Freezing one spin at a time: a lower bound for an acyclic C₁₃H₁₅ anion in the Hubbard model

The neutral parent is C₁₃H₁₅, with the SMILES [CH2]C(=C)C=C([CH2])C(C=C)=CC([CH2])=C. Its 13 carbons, numbered in that order, have one π orbital each, and the 12 bonds are 1–2–3, 4–5–6, 7–8–9, 10–11–12, 2–4, 5–7, 7–10 and 11–13. The Hamiltonian is H = −t Σ hᵢⱼ + U Σ nᵢ↑nᵢ↓, where hᵢⱼ = Σσ (c†ᵢσ cⱼσ + h.c.) hops along a bond. Here t = 1 and U = 4, so energies are in units of t.

We bound E₀, the lowest energy of this finite lattice model with 14 π electrons, from below using only 13×13 matrices.

Bounds are rounded outwards (lower ones down, upper ones up), unless marked “about”. Gaps and percentages come from the printed numbers.

The Hückel levels are ±2.208, ±1.827, ±1.539, ±1.098, ±0.464 and 0 (three times), so 14 free electrons leave an open shell, with four in the three orbitals at 0. Minimizing the one-body part and the interaction separately gives about −10.27. From above, the best determinant found, with Sᶻ = 2, gives −2.392 and a matrix-product state of bond dimension 200 gives E₀ ≤ −3.675, a correlation energy of 1.283.

Every multiplet has a state with seven electrons of each spin. Write H = H↑ + H↓, where H↑ has the up spins' one-body terms and half of the interaction. The down electrons don't move in H↑ (a Falicov–Kimball model), so its minimum is found by freezing them on seven atoms, raising those by 2, and filling the lowest seven levels. H↓ has the same minimum. There are 1,716 patterns, in 918 symmetry classes, and all were bounded in interval arithmetic in 0.06 s. These are the lowest eight and the highest two. A bond is cut if just one of its ends holds a frozen electron.

frozen on | equivalent patterns | bonds cut | moving electrons there | energy ≥
{2, 5, 8, 10, 11, 12, 13} | 1 | 9 | 1.75 | −2.6455
{2, 5, 7, 8, 10, 12, 13} | 1 | 9 | 1.77 | −2.5716
{2, 4, 5, 6, 7, 9, 11} | 1 | 8 | 1.76 | −2.5307
{2, 5, 9, 10, 11, 12, 13} | 1 | 8 | 1.79 | −2.4962
{1, 2, 4, 6, 7, 9, 11} | 2 | 10 | 1.79 | −2.4583
{2, 5, 8, 9, 10, 12, 13} | 1 | 11 | 1.86 | −2.4421
{2, 5, 7, 9, 11, 12, 13} | 1 | 9 | 1.84 | −2.4393
{2, 5, 7, 9, 10, 12, 13} | 1 | 10 | 1.83 | −2.4352
{1, 3, 4, 6, 10, 12, 13} | 1 | 9 | not unique | −1.2245
{1, 3, 4, 6, 9, 12, 13} | 1 | 8 | not unique | −1.1171

With {2, 5, 8, 10, 11, 12, 13} frozen, the filled levels are −1.379, −0.979, −0.490, −0.196, 0 (twice) and 0.399, and the next is 2.000. Before rounding, the filled levels add up to the table's first energy, so E₀ ≥ 2×(−2.6455) = −5.2910. That closes 75% of the distance from −10.27 to the upper bound and leaves 126% of the correlation energy.

Nothing yet makes the frozen and the moving electrons share one density, as the two spins do at Sᶻ = 0 in any multiplet. Adding Σ wᵢ(nᵢ↑ − nᵢ↓) to H↑ and subtracting it from H↓ leaves H unchanged, and keeps the halves mirror images. A moving electron now pays wᵢ and a frozen one −wᵢ. The table gives mean densities per spin and atom for the pattern above, each rounded on its own, and tuned values of w, with w₁ = 0.

equivalent atoms | frozen | moving | trial state | w
1, 3 | 0 | 0.91 | 0.53 | 0
2 | 1 | 0.24 | 0.55 | −0.22
4 | 0 | 0.86 | 0.61 | −0.07
5 | 1 | 0.23 | 0.58 | −0.2
6 | 0 | 0.90 | 0.58 | −0.02
7 | 0 | 0.79 | 0.53 | −0.16
8 | 1 | 0.19 | 0.51 | −0.15
9 | 0 | 0.88 | 0.51 | −0.06
10 | 1 | 0.21 | 0.53 | −0.09
11 | 1 | 0.51 | 0.51 | −0.21
12, 13 | 1 | 0.19 | 0.51 | 0

lowest patterns now | bonds cut | filled levels' sum ≥ | Σw over the pattern | energy ≥
{2, 6, 7, 9, 11, 12, 13} | 9 | −2.9898 | −0.67 | −2.3198
{1, 3, 4, 7, 8, 9, 11} | 9 | −2.9694 | −0.65 | −2.3194
{1, 3, 4, 7, 11, 12, 13} | 8 | −2.7566 | −0.44 | −2.3166
{2, 5, 8, 9, 10, 12, 13} | 11 | −3.0338 | −0.72 | −2.3138
{1, 4, 6, 7, 11, 12, 13} | 8 | −2.7724 | −0.46 | −2.3124
{2, 5, 7, 9, 10, 12, 13} | 10 | −3.0405 | −0.73 | −2.3105

So E₀ ≥ 2×(−2.3198) = −4.6396, and the gap shrinks by 40%, to 75% of the correlation energy. For other U and electron numbers N the same steps give:

U | N | a lowest pattern at w = 0 | bonds cut | E₀ ≥ | with tuned w | E₀ ≤ (determinant)
−4 | 14 | {1, 3, 4, 6, 7, 9, 11} | 12 | −35.858 | −35.651 | −33.535
0.5 | 14 | {2, 5, 8, 10, 11, 12, 13} | 9 | −12.834 | −12.683 | −12.489
2 | 14 | {2, 5, 8, 10, 11, 12, 13} | 9 | −9.172 | −8.691 | −7.464
8 | 14 | {2, 5, 8, 10, 11, 12, 13} | 9 | 0.776 | 1.436 | 4.012
16 | 14 | {2, 5, 8, 10, 11, 12, 13} | 9 | 10.433 | 10.862 | 13.127
4 | 12 | {1, 3, 4, 6, 7, 9} | 9 | −9.291 | −8.640 | −6.392
4 | 16 | {2, 4, 5, 7, 8, 9, 10, 11} | 5 | 0.683 | 2.127 | 4.240